Effective mass along ∇x from the ground state's density, in an oblique lattice with plane group p1

In the infinite continuum, H = −∇² + (∇²√ρ)/√ρ has ground state √ρ, where

ρ = 1 + 0.25 C₁ + 0.3 C₂ + 0.15 C₃
C₁ = cos x
C₂ = sin y
C₃ = cos(x + y)

The coordinates are the phases of the reciprocal basis vectors, in which ∇² = ∂x² + 0.5∂x∂y + 1.25∂y². For small k along ∇x the lowest band is φ|k|². Bound φ = m/m*, which is also a mean-field condensate's superfluid fraction at this density.

Bounds are rounded outwards (lower ones down, upper ones up). Percentages come from the printed numbers.

For periodic u, the state √ρ exp(iκ(x + u)) has energy κ²J, where J = ⟨ρ|∇(x + u)|²⟩ is a mean over the cell. The best u is exact to order κ², so φ = min J. Subdividing the cell proves 0.38 ≤ ρ ≤ 1.62, so φ ≥ 0.38. By Cauchy–Schwarz, any conserved current also gives a lower bound. A uniform one gives φ ≥ 1/⟨1/ρ⟩ ≥ 0.89. At fixed x, ρ averages to 1 + 0.25 cos x, so the best u(x) gives the harmonic mean of that, φ ≤ 0.969.

Any u has a residual r = ∇·ρ∇(x + u), and correcting it would lower J by exactly ⟨r (−∇·ρ∇)⁻¹ r⟩. Replacing ρ there by its extremes puts the minimum between J − R/0.38 and J − R/1.62, where R = ⟨r (−∇²)⁻¹ r⟩. These twelve waves are needed, with −∇²f = tf:

wave | t | mean square
f₁ = sin x | 1 | 1/2
f₂ = cos y | 1.25 | 1/2
f₃ = sin(x + y) | 2.75 | 1/2
f₄ = cos x | 1 | 1/2
f₅ = sin y | 1.25 | 1/2
f₆ = cos(x − y) | 1.75 | 1/2
f₇ = cos(x + y) | 2.75 | 1/2
f₈ = sin 2x | 4 | 1/2
f₉ = sin 2y | 5 | 1/2
f₁₀ = sin(2x + y) | 6.25 | 1/2
f₁₁ = cos(x + 2y) | 7 | 1/2
f₁₂ = sin(2x + 2y) | 11 | 1/2

∇x·∇C₁ = −f₁, ∇x·∇C₂ = 0.25 f₂ and ∇x·∇C₃ = −1.25 f₃. So u = 0 has r = −0.25 f₁ + 0.075 f₂ − 0.1875 f₃ and R = 0.25²×(1/2)/1 + 0.075²×(1/2)/1.25 + 0.1875²×(1/2)/2.75 ≈ 0.03989, giving 0.895 ≤ φ ≤ 0.976. Next vary u in f₁, f₂ and f₃.

−∇·(C₁∇f₁) = f₈
−∇·(C₂∇f₁) = (3/8) f₆ − (5/8) f₇
−∇·(C₃∇f₁) = (1/8) f₅ + (9/8) f₁₀
−∇·(C₁∇f₂) = (1/2) f₆ + (3/4) f₇
−∇·(C₂∇f₂) = (5/4) f₉
−∇·(C₃∇f₂) = −(1/8) f₄ + (11/8) f₁₁
−∇·(C₁∇f₃) = (3/4) f₅ + 2 f₁₀
−∇·(C₂∇f₃) = (5/8) f₄ − (17/8) f₁₁
−∇·(C₃∇f₃) = (11/4) f₁₂

With coefficients c₁, c₂ and c₃, J = 1 + 0.25 c₁ − 0.075 c₂ + 0.1875 c₃ + 0.5 c₁² + 0.625 c₂² + 1.375 c₃². Near its minimum, u = −0.25 f₁ + 0.06 f₂ − 0.07 f₃ has J ≈ 0.96011 and
r = 0.005 f₃ + 0.01425 f₄ + 0.0178125 f₅ + 0.020625 f₆ − 0.058125 f₇ + 0.0625 f₈ − 0.0225 f₉ + 0.0771875 f₁₀ − 0.057 f₁₁ + 0.028875 f₁₂.
Then R ≈ 0.00225 (its largest parts being 27% from f₇, 22% from f₈ and 21% from f₁₀), so 0.9541 ≤ φ ≤ 0.9588. The best u has the symmetry of ∇x·∇ρ, and all such waves up to a cutoff give:

symmetrized waves in u | J ≤ | φ ≥ | φ ≤ | width/(1 − φ) | time
8 with t ≤ 2.75 | 0.9592 | 0.9555 | 0.9583 | 6.6% | 1 ms
22 with t ≤ 7 | 0.95769 | 0.95733 | 0.95761 | 0.66% | 0.9 ms
50 with t ≤ 17 | 0.957531 | 0.957499 | 0.957524 | 0.059% | 4 ms
112 with t ≤ 38.25 | 0.95751598 | 0.95751562 | 0.95751589 | 0.00064% | 4 ms

So 1.04436909 ≤ m*/m ≤ 1.04436939. Second order in ρ − 1 gives 1 − 0.03989, which is provably too high, by about 6.1% of 1 − φ. Along ∇y, φ lies in [0.9423, 0.9424], so that direction is heavier.

Changing the modulation gives:

ρ | second order | certified φ
1 + 0.125 C₁ + 0.15 C₂ + 0.075 C₃ | 0.9900 | [0.9898, 0.9899]
1 + 0.3 C₂ + 0.15 C₃ | 0.9914 | [0.9909, 0.9910]
1 + 0.25 C₁ + 0.15 C₃ | 0.9624 | [0.9611, 0.9612]
1 + 0.25 C₁ + 0.3 C₂ | 0.9665 | [0.9650, 0.9651]